# Completing a square for each off-diagonal term: one C–N σ bond and one lone pair of dimethylamine with its N–C3 bond stretched to 2.00 Å

Dimethylamine (C₂H₇N, SMILES CNC, with its heavy atoms numbered from the left), with its N–C3 bond stretched from 1.45 to 2.00 Å. We keep 4 electrons in 3 localized RHF/def2-SVP orbitals, and freeze the other 22. Filled in the mean field: 1 = σ(N–C3), 2 = sp(N). Empty: 3 = σ*(N–C3). Only the repulsion integrals that round to at least 40 millihartree in size are kept, and the mean field of the others is included in h.

H = Σ h_pq E_pq + ½ Σ (pq|rs) (E_pq E_rs − δ_qr E_ps), where E_pq = a†_p↑ a_q↑ + a†_p↓ a_q↓. It is defined by these rounded integrals, in units of 10 millihartree, with h_pq = h_qp and (pq|rs) = (qp|rs) = (rs|pq). Any others are zero.
h11 = −195, h22 = −213, h33 = −154, h12 = −9, h13 = −37
(11|11) = 55, (11|22) = 46, (11|33) = 53, (22|22) = 74, (22|33) = 45, (33|33) = 56
(13|13) = 17
(11|13) = 5, (22|13) = 16

Proved bounds are rounded outwards, the gaps between them come from the printed numbers, and a number after “at most” is rounded up. Means, estimates and other approximate numbers below are rounded one at a time, so a list of them can miss its exact total in the last digit, and one that shows as zero may just be small. The bounds and gains that are used to compare choices come from unrounded coefficients, so a proof with rounded ones can differ from them. Choices that are combined are tuned again together, so their gains do not simply add.

The aim is to bound the lowest energy E with two up and two down electrons from below, by using the Cauchy–Schwarz inequality to trade every term that moves electrons for terms that only count them.

## A trial state

H is small enough to diagonalize numerically, so we use the ground state and its energy to choose a short trial state, allowing up to nine configurations and 30 determinants in all. For an upper bound, mix these configurations, where |↑↓2⟩ means a†_1↑ a†_2↓ a†_3↑ a†_3↓ acting on the vacuum, and so on:
φ1 = |220⟩
φ2 = |022⟩
φ3 = |↑↓2⟩ − |↓↑2⟩
φ4 = |↑2↓⟩ − |↓2↑⟩
The determinant |220⟩ has the energy −2·195 − 2·213 + 55 + 74 + 4·46 = −503. By the Slater–Condon rules, the lower triangle of ⟨φi|H + 503|φj⟩ is
φ1: 0
φ2: 17, 79
φ3: 0, −18, 136
φ4: 0, −10, 0, 108
Take ψ = 100 φ1 − 21 φ2 − 3 φ3 − 2 φ4. Then ⟨ψ|H + 503|ψ⟩ = −38013 and ⟨ψ|ψ⟩ = 10467, so E ≤ −503 − 38013/10467 ≤ −506.63.

## The terms to pay for

Write a1 = a_1↑ and b1 = a_1↓, x1 = a1†a1 and y1 = b1†b1 for their occupations, x1′ = 1 − x1, and so on. Let D be the part of H that is diagonal in these occupations. The ground state can be taken even or odd under reversing all spins. Then a term and its mirror image have the same mean, so we add their coefficients, and we average over each determinant and its mirror image. Measured from −503, D has the values
|220⟩ 0, |2↑↓⟩ 27, |↑2↓⟩ 37, |↑↓2⟩ 68, |022⟩ 79, |202⟩ 94

The amplitude of a single hop can depend on the other occupations. Wherever the hop can act, we can rewrite it by using x + x′ = 1 and the fixed numbers of electrons: the x′ add up to 1 and the y′ add up to 1. We choose the form whose pieces will be cheapest, which usually means factors that are rarely 1 in ψ:
a2†a1: −18 becomes −18 y1′ − 18 y2′ − 18 y3′
a3†a1: −74 + 10 y1 + 32 x2 + 32 y2 becomes −10 y1′ − 32 y2′

The rest of H is then Σ t (X + X†), with these terms.

| term | X | t | 2t ⟨X⟩ in ψ |
| --- | --- | --- | --- |
| 1 | a1†b3†b1a3 | 17 | 0.01 |
| 2 | a3†b3†b1a1 | 17 | −6.82 |
| 3 | y1′a2†a1 | −18 | −0.22 |
| 4 | y2′a2†a1 | −18 | 0.00 |
| 5 | y3′a2†a1 | −18 | 0.00 |
| 6 | y1′a3†a1 | −10 | −0.08 |
| 7 | y2′a3†a1 | −32 | 0.00 |

## Choosing how to factor each term

If X = ±A†B, and α and β are positive with αβ ≥ t², then
α A†A + β B†B + t (X + X†) = (αA ± tB)†(αA ± tB)/α + (β − t²/α) B†B ≥ 0.
So the term can be traded for −α A†A − β B†B, which is diagonal. In a state where these two have the means p and q, the best ratio is α/β = q/p, and the trade costs 2|t| √(pq). We want the factoring with the smallest pq, among those with at most two fermion operators in each factor. To estimate p and q, use ψ, adding 0.001 to the probability of every determinant, without normalizing again, so that none is free.

Term 1, a1†b3†b1a3:
(b3a1)†(b1a3): ⟨x1y3⟩ ≈ 0.0052 and ⟨x3y1⟩ ≈ 0.0052, which costs about 0.18
−(b1†a1)†(b3†a3): ⟨x1y1′⟩ ≈ 0.0032 and ⟨x3y3′⟩ ≈ 0.0024, which costs about 0.09
(a3†a1)†(b3†b1): ⟨x1x3′⟩ ≈ 0.9588 and ⟨y1y3′⟩ ≈ 0.9588, which costs about 32.60
(b1†b3)†(a1†a3): ⟨y1′y3⟩ ≈ 0.0464 and ⟨x1′x3⟩ ≈ 0.0464, which costs about 1.58
−(a3†b3)†(a1†b1): ⟨x3′y3⟩ ≈ 0.0024 and ⟨x1′y1⟩ ≈ 0.0032, which costs about 0.09
(a3†b1†)†(a1†b3†): ⟨x3′y1′⟩ ≈ 0.0014 and ⟨x1′y3′⟩ ≈ 0.0014, which costs about 0.05
Take (a3†b1†)†(a1†b3†).

Term 2, a3†b3†b1a1:
(b3a3)†(b1a1): ⟨x3y3⟩ ≈ 0.04785 and ⟨x1y1⟩ ≈ 0.95938, which costs about 7.28
−(b1†a3)†(b3†a1): ⟨x3y1′⟩ ≈ 0.045 and ⟨x1y3′⟩ ≈ 0.957, which costs about 7.06
(a1†a3)†(b3†b1): ⟨x1′x3⟩ ≈ 0.0464 and ⟨y1y3′⟩ ≈ 0.9588, which costs about 7.17
(b1†b3)†(a3†a1): ⟨y1′y3⟩ ≈ 0.0464 and ⟨x1x3′⟩ ≈ 0.9588, which costs about 7.17
−(a1†b3)†(a3†b1): ⟨x1′y3⟩ ≈ 0.045 and ⟨x3′y1⟩ ≈ 0.957, which costs about 7.06
(a1†b1†)†(a3†b3†): ⟨x1′y1′⟩ ≈ 0.04313 and ⟨x3′y3′⟩ ≈ 0.95638, which costs about 6.91
Take (a1†b1†)†(a3†b3†).

Term 3, y1′a2†a1:
(b1†a2)†(b1†a1): ⟨x2y1′⟩ ≈ 0.0445 and ⟨x1y1′⟩ ≈ 0.0032, which costs about 0.43
−(a1†b1†)†(a2†b1†): ⟨x1′y1′⟩ ≈ 0.04313 and ⟨x2′y1′⟩ ≈ 0.00186, which costs about 0.32
(y1′)†(a2†a1): ⟨y1′⟩ ≈ 0.0464 and ⟨x1x2′⟩ ≈ 0.0039, which costs about 0.48
(a1†a2)†(y1′): ⟨x1′x2⟩ ≈ 0.0464 and ⟨y1′⟩ ≈ 0.0464, which costs about 1.67
Take −(a1†b1†)†(a2†b1†).

Term 7, y2′a3†a1:
(b2†a3)†(b2†a1): ⟨x3y2′⟩ ≈ 0.0029 and ⟨x1y2′⟩ ≈ 0.0020, which costs about 0.15
−(a1†b2†)†(a3†b2†): ⟨x1′y2′⟩ ≈ 0.002 and ⟨x3′y2′⟩ ≈ 0.001, which costs about 0.09
(y2′)†(a3†a1): ⟨y2′⟩ ≈ 0.00386 and ⟨x1x3′⟩ ≈ 0.95877, which costs about 3.89
(a1†a3)†(y2′): ⟨x1′x3⟩ ≈ 0.0464 and ⟨y2′⟩ ≈ 0.0039, which costs about 0.86
Take −(a1†b2†)†(a3†b2†).

## Balancing the squares

Factor the other terms by the same rule. The bound will be the lowest value of what is left of D, so no determinant may be lowered too far. Each proof is tuned with a small margin for rounding and a slight preference for small α and β, which can lower its bound a little. With the ratios that suit ψ, |↑2↓⟩ would be left at about −15.6. Shifting the ratios numerically, to make the lowest value as high as possible, gives these.

| term | t | X | α A†A | β B†B | slack in ψ |
| --- | --- | --- | --- | --- | --- |
| 1 | 17 | (a3†b1†)†(a1†b3†) | 17 x3′y1′ | 17 x1′y3′ | 0.03 |
| 2 | 17 | (a1†b1†)†(a3†b3†) | 76.7 x1′y1′ | 3.77 x3′y3′ | 0.01 |
| 3 | −18 | −(a1†b1†)†(a2†b1†) | 3.06 x1′y1′ | 106 x2′y1′ | 0.00 |
| 4 | −18 | −(a1†b2†)†(a2†b2†) | 4.94 x1′y2′ | 65.6 x2′y2′ | 0.00 |
| 5 | −18 | −(a1†b3†)†(a2†b3†) | 11.06 x1′y3′ | 29.3 x2′y3′ | 0.00 |
| 6 | −10 | −(a1†b1†)†(a3†b1†) | 2.77 x1′y1′ | 36.2 x3′y1′ | 0.05 |
| 7 | −32 | −(a1†b2†)†(a3†b2†) | 32 x1′y2′ | 32 x3′y2′ | 0.03 |

What is left of D is
|220⟩ −3.77, |2↑↓⟩ −3.65, |↑2↓⟩ −3.63, |↑↓2⟩ −3.47, |022⟩ −3.53, |202⟩ 28.4
Its lowest value gives E ≥ −503 − 3.77 = −506.77. That is at most 0.14 below the upper bound. The slacks in the table account for 0.12, and determinants that are left above the lowest for 0.01. Rounding accounts for the remaining 0.01.

## Looking for better squares

No ratios can do much better with these squares, because they can't rule out a mixture of determinants with about these probabilities, each including its mirror image, in which the terms lower the energy by as much as the squares allow:
|220⟩ 0.942, |2↑↓⟩ 0.0026, |↑2↓⟩ 0.0069, |↑↓2⟩ 0.0025, |022⟩ 0.046, |202⟩ 0.000043
These are rounded, and any under 0.000001 are left out, so they may not add up to exactly 1.

A new square can help only if it rules that mixture out.
- Another factoring can help only if its pq is smaller for the mixture.
- Putting 1 = a†a + aa† between A† and B, for any spin orbital, gives factors with one more fermion operator, which lower fewer determinants.
- A square of two products lets its term lower the energy, whatever its sign in ψ. If the term doesn't really lower the energy, add a third product that cancels the other two on ψ. Its cross terms change other terms' coefficients.

For each term, we scan all the other factorings, and all the ways to insert 1 just once in its present factoring, to find which cost least for the mixture. We also scan the terms' factors for a third product that cancels well. The candidates are the most promising few of each kind, judged by their costs and by the terms' signs in ψ.

With the best unrounded ratios, the squares so far give about −506.75. Here are the candidates that the scan picks, with costs from the unrounded probabilities, and each with the rise from that when all the ratios are balanced again (computed, not proved).
1. Factor some of term 1 as −(b1†a1)†(b3†a3). Its cost for the mixture goes from 0.12 to 0.16. Rise: 0.00.
2. Square a3†b1† + a1†b3† + 0.19 a1†b1† for term 1. That term's full cost for the mixture is 0.12, and it contributes 0.01 in ψ. Rise: 0.08.
3. Factor some of term 7 as (b2†a3)†(b2†a1). Its cost for the mixture goes from 0.08 to 0.08. Rise: 0.00.
We add them in turn, largest rise first, and keep up to four that each gain more than 0.03 plus 6% of the gap to the upper bound, both alone and on top of those already kept. If together they close less than 15% of that gap, we keep none.
Take candidate 2, for a bound of about −506.67.

We scan again, and try two candidates, but none raises the bound by as much as 0.01 (computed, not proved).

## The improved proof

With |A|² = A†A, subtract
19.6|a3†b1† + a1†b3† + 0.19 a1†b1†|², which takes 19.6 x3′y1′ + 19.6 x1′y3′ + 0.70756 x1′y1′ from D
That leaves t = −2.6 for term 1 and t = −2.552 for term 6.

| term | t | X | α A†A | β B†B | slack in ψ |
| --- | --- | --- | --- | --- | --- |
| 1 | −2.6 | (a3†b1†)†(a1†b3†) | 2.6 x3′y1′ | 2.6 x1′y3′ | 0.00 |
| 2 | 17 | (a1†b1†)†(a3†b3†) | 78.5 x1′y1′ | 3.69 x3′y3′ | 0.01 |
| 3 | −18 | −(a1†b1†)†(a2†b1†) | 2.87 x1′y1′ | 113 x2′y1′ | 0.00 |
| 4 | −18 | −(a1†b2†)†(a2†b2†) | 5.37 x1′y2′ | 60.4 x2′y2′ | 0.00 |
| 5 | −18 | −(a1†b3†)†(a2†b3†) | 16.97 x1′y3′ | 19.1 x2′y3′ | 0.01 |
| 6 | −2.552 | −(a1†b1†)†(a3†b1†) | 0.35 x1′y1′ | 19 x3′y1′ | 0.00 |
| 7 | −32 | −(a1†b2†)†(a3†b2†) | 24.39 x1′y2′ | 42 x3′y2′ | 0.02 |

What is left of D is
|220⟩ −3.69, |2↑↓⟩ −3.55, |↑2↓⟩ −3.185, |↑↓2⟩ −3.38, |022⟩ −3.42756, |202⟩ 33.6
Its lowest value gives E ≥ −503 − 3.69 = −506.69. That is at most 0.06 below the upper bound. The slacks in the table account for 0.04, the squares of three products for 0.00, and determinants that are left above the lowest for 0.01. Rounding accounts for the remaining 0.01.

## Result

So −506.69 ≤ E ≤ −506.63 is proved for this Hamiltonian. The window is 0.06 wide (about 0.60 millihartree), against the 3.63 by which the upper bound lies below the lowest determinant. Diagonalizing in floating point gives E ≈ −506.66, which isn't part of the proof.

# The same method for one C–N σ bond and one lone pair of dimethylamine with its N–C3 bond stretched to 3.55 Å

Dimethylamine (C₂H₇N, SMILES CNC, with its heavy atoms numbered from the left), with its N–C3 bond stretched from 1.45 to 3.55 Å. We keep 4 electrons in 3 localized RHF/def2-SVP orbitals, and freeze the other 22. Filled in the mean field: 1 = σ(N–C3), 2 = sp(N). Empty: 3 = σ*(N–C3). Only the repulsion integrals that round to at least 20 millihartree in size are kept, and the mean field of the others is included in h.

H = Σ h_pq E_pq + ½ Σ (pq|rs) (E_pq E_rs − δ_qr E_ps), where E_pq = a†_p↑ a_q↑ + a†_p↓ a_q↓. It is defined by these rounded integrals, in units of 10 millihartree, with h_pq = h_qp and (pq|rs) = (qp|rs) = (rs|pq). Any others are zero.
h11 = −135, h22 = −204, h33 = −131, h12 = −2, h13 = −42
(11|11) = 37, (11|22) = 38, (11|33) = 39, (22|22) = 76, (22|33) = 40, (33|33) = 42
(12|12) = 4, (13|13) = 20, (23|23) = 4
(11|13) = 3, (22|13) = 21, (33|13) = 2
(12|23) = 4

The aim is to bound the lowest energy E with two up and two down electrons from below, by using the Cauchy–Schwarz inequality to trade every term that moves electrons for terms that only count them.

## A trial state

H is small enough to diagonalize numerically, so we use the ground state and its energy to choose a short trial state, allowing up to nine configurations and 30 determinants in all. For an upper bound, mix these configurations, where |↑↓2⟩ means a†_1↑ a†_2↓ a†_3↑ a†_3↓ acting on the vacuum, and so on:
φ1 = |220⟩
φ2 = |022⟩
φ3 = |↑↓2⟩ − |↓↑2⟩
φ4 = |202⟩
The determinant |220⟩ has the energy −2·135 − 2·204 + 37 + 76 + 4·38 − 2·4 = −421. By the Slater–Condon rules, the lower triangle of ⟨φi|H + 421|φj⟩ is
φ1: 0
φ2: 20, 21
φ3: 0, −4, 76
φ4: 4, 4, −4, 84
Take ψ = 50 φ1 − 30 φ2 − φ3 − φ4. Then ⟨ψ|H + 421|ψ⟩ = −41348 and ⟨ψ|ψ⟩ = 3403, so E ≤ −421 − 41348/3403 ≤ −433.15.

## The terms to pay for

The ground state can be taken even or odd under reversing all spins. Then a term and its mirror image have the same mean, so we add their coefficients, and we average over each determinant and its mirror image. Measured from −421, D has the values
|220⟩ 0, |↑2↓⟩ 10, |022⟩ 21, |2↑↓⟩ 23, |↑↓2⟩ 34, |202⟩ 84

The amplitude of a single hop can depend on the other occupations. Wherever the hop can act, we can rewrite it by using x + x′ = 1 and the fixed numbers of electrons: the x′ add up to 1 and the y′ add up to 1. We choose the form whose pieces will be cheapest, which usually means factors that are rarely 1 in ψ:
a2†a1: −4 becomes −4 y1′ − 4 y2′ − 4 y3′
a3†a1: −84 + 6 y1 + 34 x2 + 42 y2 + 4 y3 becomes −4 y1′ − 40 y2′ − 2 y3′

The rest of H is then Σ t (X + X†), with these terms.

| term | X | t | 2t ⟨X⟩ in ψ |
| --- | --- | --- | --- |
| 1 | a1†b2†b1a2 | 4 | 0.00 |
| 2 | a1†b3†b2a2 | 8 | 0.00 |
| 3 | a1†b3†b1a3 | 20 | 0.00 |
| 4 | a2†b2†b1a1 | 4 | 0.07 |
| 5 | a2†b3†b2a1 | 8 | 0.00 |
| 6 | a2†b3†b2a3 | 4 | 0.00 |
| 7 | a3†b3†b1a1 | 20 | −17.63 |
| 8 | a3†b3†b2a2 | 4 | −0.12 |
| 9 | y1′a2†a1 | −4 | −0.07 |
| 10 | y2′a2†a1 | −4 | 0.00 |
| 11 | y3′a2†a1 | −4 | 0.00 |
| 12 | y1′a3†a1 | −4 | 0.00 |
| 13 | y2′a3†a1 | −40 | 0.00 |
| 14 | y3′a3†a1 | −2 | 0.00 |

## Choosing how to factor each term

Term 7, a3†b3†b1a1:
(b3a3)†(b1a1): ⟨x3y3⟩ ≈ 0.2694 and ⟨x1y1⟩ ≈ 0.7389, which costs about 17.85
−(b1†a3)†(b3†a1): ⟨x3y1′⟩ ≈ 0.2668 and ⟨x1y3′⟩ ≈ 0.7366, which costs about 17.73
(a1†a3)†(b3†b1): ⟨x1′x3⟩ ≈ 0.2678 and ⟨y1y3′⟩ ≈ 0.7376, which costs about 17.78
(b1†b3)†(a3†a1): ⟨y1′y3⟩ ≈ 0.2678 and ⟨x1x3′⟩ ≈ 0.7376, which costs about 17.78
−(a1†b3)†(a3†b1): ⟨x1′y3⟩ ≈ 0.2668 and ⟨x3′y1⟩ ≈ 0.7366, which costs about 17.73
(a1†b1†)†(a3†b3†): ⟨x1′y1′⟩ ≈ 0.2655 and ⟨x3′y3′⟩ ≈ 0.7356, which costs about 17.68
Take (a1†b1†)†(a3†b3†).

Term 8, a3†b3†b2a2:
(b3a3)†(b2a2): ⟨x3y3⟩ ≈ 0.269 and ⟨x2y2⟩ ≈ 1.003, which costs about 4.16
−(b2†a3)†(b3†a2): ⟨x3y2′⟩ ≈ 0.0026 and ⟨x2y3′⟩ ≈ 0.7366, which costs about 0.35
(a2†a3)†(b3†b2): ⟨x2′x3⟩ ≈ 0.0036 and ⟨y2y3′⟩ ≈ 0.7376, which costs about 0.41
(b2†b3)†(a3†a2): ⟨y2′y3⟩ ≈ 0.0036 and ⟨x2x3′⟩ ≈ 0.7376, which costs about 0.41
−(a2†b3)†(a3†b2): ⟨x2′y3⟩ ≈ 0.0026 and ⟨x3′y2⟩ ≈ 0.7366, which costs about 0.35
(a2†b2†)†(a3†b3†): ⟨x2′y2′⟩ ≈ 0.0013 and ⟨x3′y3′⟩ ≈ 0.7356, which costs about 0.25
Take (a2†b2†)†(a3†b3†).

Term 9, y1′a2†a1:
(b1†a2)†(b1†a1): ⟨x2y1′⟩ ≈ 0.2665 and ⟨x1y1′⟩ ≈ 0.0023, which costs about 0.20
−(a1†b1†)†(a2†b1†): ⟨x1′y1′⟩ ≈ 0.2655 and ⟨x2′y1′⟩ ≈ 0.0013, which costs about 0.15
(y1′)†(a2†a1): ⟨y1′⟩ ≈ 0.2678 and ⟨x1x2′⟩ ≈ 0.0036, which costs about 0.25
(a1†a2)†(y1′): ⟨x1′x2⟩ ≈ 0.268 and ⟨y1′⟩ ≈ 0.268, which costs about 2.14
Take −(a1†b1†)†(a2†b1†).

Term 13, y2′a3†a1:
(b2†a3)†(b2†a1): ⟨x3y2′⟩ ≈ 0.00259 and ⟨x1y2′⟩ ≈ 0.00229, which costs about 0.19
−(a1†b2†)†(a3†b2†): ⟨x1′y2′⟩ ≈ 0.0013 and ⟨x3′y2′⟩ ≈ 0.0010, which costs about 0.09
(y2′)†(a3†a1): ⟨y2′⟩ ≈ 0.0036 and ⟨x1x3′⟩ ≈ 0.7376, which costs about 4.12
(a1†a3)†(y2′): ⟨x1′x3⟩ ≈ 0.2678 and ⟨y2′⟩ ≈ 0.0036, which costs about 2.48
Take −(a1†b2†)†(a3†b2†).

## Balancing the squares

Factor the other terms by the same rule. With the ratios that suit ψ, |202⟩ would be left at about −79.7. Shifting the ratios numerically, to make the lowest value as high as possible, gives these.

| term | t | X | α A†A | β B†B | slack in ψ |
| --- | --- | --- | --- | --- | --- |
| 1 | 4 | (a2†b1†)†(a1†b2†) | 4 x2′y1′ | 4 x1′y2′ | 0.00 |
| 2 | 8 | (a2†b2†)†(a1†b3†) | 41.2 x2′y2′ | 1.56 x1′y3′ | 0.01 |
| 3 | 20 | (a3†b1†)†(a1†b3†) | 20 x3′y1′ | 20 x1′y3′ | 0.00 |
| 4 | 4 | (a1†b1†)†(a2†b2†) | 0.77 x1′y1′ | 21 x2′y2′ | 0.28 |
| 5 | 8 | (a1†b2†)†(a2†b3†) | 9.05 x1′y2′ | 7.08 x2′y3′ | 0.00 |
| 6 | 4 | (a3†b2†)†(a2†b3†) | 4 x3′y2′ | 4 x2′y3′ | 0.00 |
| 7 | 20 | (a1†b1†)†(a3†b3†) | 30.6 x1′y1′ | 13.08 x3′y3′ | 0.07 |
| 8 | 4 | (a2†b2†)†(a3†b3†) | 32 x2′y2′ | 0.5 x3′y3′ | 0.26 |
| 9 | −4 | −(a1†b1†)†(a2†b1†) | 0.56 x1′y1′ | 29 x2′y1′ | 0.09 |
| 10 | −4 | −(a1†b2†)†(a2†b2†) | 5.5 x1′y2′ | 2.91 x2′y2′ | 0.00 |
| 11 | −4 | −(a1†b3†)†(a2†b3†) | 0.64 x1′y3′ | 25 x2′y3′ | 0.00 |
| 12 | −4 | −(a1†b1†)†(a3†b1†) | 3.85 x1′y1′ | 4.16 x3′y1′ | 1.02 |
| 13 | −40 | −(a1†b2†)†(a3†b2†) | 45.2 x1′y2′ | 35.4 x3′y2′ | 0.01 |
| 14 | −2 | −(a1†b3†)†(a3†b3†) | 3.19 x1′y3′ | 1.26 x3′y3′ | 0.93 |

What is left of D is
|220⟩ −14.84, |↑2↓⟩ −14.775, |022⟩ −14.78, |2↑↓⟩ −14.74, |↑↓2⟩ −14.375, |202⟩ −13.11
Its lowest value gives E ≥ −421 − 14.84 = −435.84. That is at most 2.69 below the upper bound. The slacks in the table account for 2.67, and determinants that are left above the lowest for 0.02.

## Looking for better squares

No ratios can do much better with these squares, because they can't rule out a mixture of determinants with about these probabilities, each including its mirror image, in which the terms lower the energy by as much as the squares allow:
|220⟩ 0.443, |↑2↓⟩ 0.346, |022⟩ 0.188, |2↑↓⟩ 0.0088, |↑↓2⟩ 0.0068, |202⟩ 0.0065
These are rounded, and any under 0.000001 are left out, so they may not add up to exactly 1.

With the best unrounded ratios, the squares so far give about −435.78. Here are the candidates that the scan picks, with costs from the unrounded probabilities, and each with the rise from that when all the ratios are balanced again (computed, not proved).
1. Square a2†b2† + a1†b3† − 0.03 a1†b1† for term 2. That term's full cost for the mixture is 0.54, and it contributes 0.00 in ψ. Rise: 0.00.
2. Factor some of term 12 as (b1†a3)†(b1†a1). Its cost for the mixture goes from 1.45 to 1.47. Rise: 0.00.
3. Square a1†b1† + a3†b1† + 0.6 a3†b3† for term 12. That term's full cost for the mixture is 1.45, and it contributes 0.00 in ψ. Rise: 1.72.
4. Factor some of term 14 as (b3†a3)†(b3†a1). Its cost for the mixture goes from 1.11 to 1.13. Rise: 0.00.
5. Square a1†b3† + a3†b3† + 1.7 a1†b1† for term 14. That term's full cost for the mixture is 1.11, and it contributes 0.00 in ψ. Rise: 1.93.
Take candidate 5, for a bound of about −433.85.

What can't be ruled out now is a mixture of determinants with about these probabilities, each including its mirror image, in which the terms lower the energy by as much as the squares allow:
|220⟩ 0.553, |↑2↓⟩ 0.205, |022⟩ 0.218, |2↑↓⟩ 0.0093, |↑↓2⟩ 0.0081, |202⟩ 0.0063
These are rounded, and any under 0.000001 are left out, so they may not add up to exactly 1.

With the best unrounded ratios, the squares so far give about −433.85. Here are the candidates that the scan picks, with costs from the unrounded probabilities, and each with the rise from that when all the ratios are balanced again (computed, not proved).
1. Square a2†b2† + a1†b3† − 0.03 a1†b1† for term 2. That term's full cost for the mixture is 0.41, and it contributes 0.00 in ψ. Rise: 0.00.
2. Square a1†b1† + a2†b2† + 0.62 a3†b3† for term 4. That term's full cost for the mixture is 0.30, and it contributes 0.07 in ψ. Rise: 0.44.
3. Factor some of term 12 as (b1†a3)†(b1†a1). Its cost for the mixture goes from 1.20 to 1.23. Rise: 0.00.
4. Square a1†b1† + a3†b1† + 0.6 a3†b3† for term 12. That term's full cost for the mixture is 1.20, and it contributes 0.00 in ψ. Rise: 0.00.
5. Factor some of term 14 as (b3†a3)†(b3†a1). Its cost for the mixture goes from 0.95 to 0.98. Rise: 0.00.
Take candidate 2, for a bound of about −433.41.

We allow only two rounds, so we stop here.

## The improved proof

With |A|² = A†A, subtract
2|a1†b3† + a3†b3† + 1.7 a1†b1†|², which takes 2 x1′y3′ + 2 x3′y3′ + 5.78 x1′y1′ from D
4|a1†b1† + a2†b2† + 0.62 a3†b3†|², which takes 4 x1′y1′ + 4 x2′y2′ + 1.5376 x3′y3′ from D
That leaves t = 0 for term 4, t = 14.12 for term 7, t = 1.52 for term 8, t = −0.6 for term 12 and t = 0 for term 14.

| term | t | X | α A†A | β B†B | slack in ψ |
| --- | --- | --- | --- | --- | --- |
| 1 | 4 | (a2†b1†)†(a1†b2†) | 4 x2′y1′ | 4 x1′y2′ | 0.00 |
| 2 | 8 | (a2†b2†)†(a1†b3†) | 59.7 x2′y2′ | 1.08 x1′y3′ | 0.02 |
| 3 | 20 | (a3†b1†)†(a1†b3†) | 20 x3′y1′ | 20 x1′y3′ | 0.00 |
| 5 | 8 | (a1†b2†)†(a2†b3†) | 8.71 x1′y2′ | 7.35 x2′y3′ | 0.00 |
| 6 | 4 | (a3†b2†)†(a2†b3†) | 4 x3′y2′ | 4 x2′y3′ | 0.00 |
| 7 | 14.12 | (a1†b1†)†(a3†b3†) | 22.6 x1′y1′ | 8.83 x3′y3′ | 0.02 |
| 8 | 1.52 | (a2†b2†)†(a3†b3†) | 26 x2′y2′ | 0.09 x3′y3′ | 0.03 |
| 9 | −4 | −(a1†b1†)†(a2†b1†) | 0.56 x1′y1′ | 29 x2′y1′ | 0.09 |
| 10 | −4 | −(a1†b2†)†(a2†b2†) | 2.73 x1′y2′ | 5.87 x2′y2′ | 0.00 |
| 11 | −4 | −(a1†b3†)†(a2†b3†) | 0.87 x1′y3′ | 18.6 x2′y3′ | 0.00 |
| 12 | −0.6 | −(a1†b1†)†(a3†b1†) | 0.42 x1′y1′ | 0.87 x3′y1′ | 0.11 |
| 13 | −40 | −(a1†b2†)†(a3†b2†) | 43.5 x1′y2′ | 36.79 x3′y2′ | 0.01 |

What is left of D is
|220⟩ −12.4576, |↑2↓⟩ −12.41, |022⟩ −12.36, |2↑↓⟩ −12.37, |↑↓2⟩ −11.97, |202⟩ −11.57
Its lowest value gives E ≥ −421 − 12.4576 = −433.4576. That is at most 0.31 below the upper bound. The slacks in the table account for 0.28, the squares of three products for 0.00, and determinants that are left above the lowest for 0.03.

## Result

So, rounding outwards, −433.46 ≤ E ≤ −433.15 is proved for this Hamiltonian. The window is 0.31 wide (about 3.1 millihartree), against the 12.15 by which the upper bound lies below the lowest determinant. Diagonalizing in floating point gives E ≈ −433.18, which isn't part of the proof.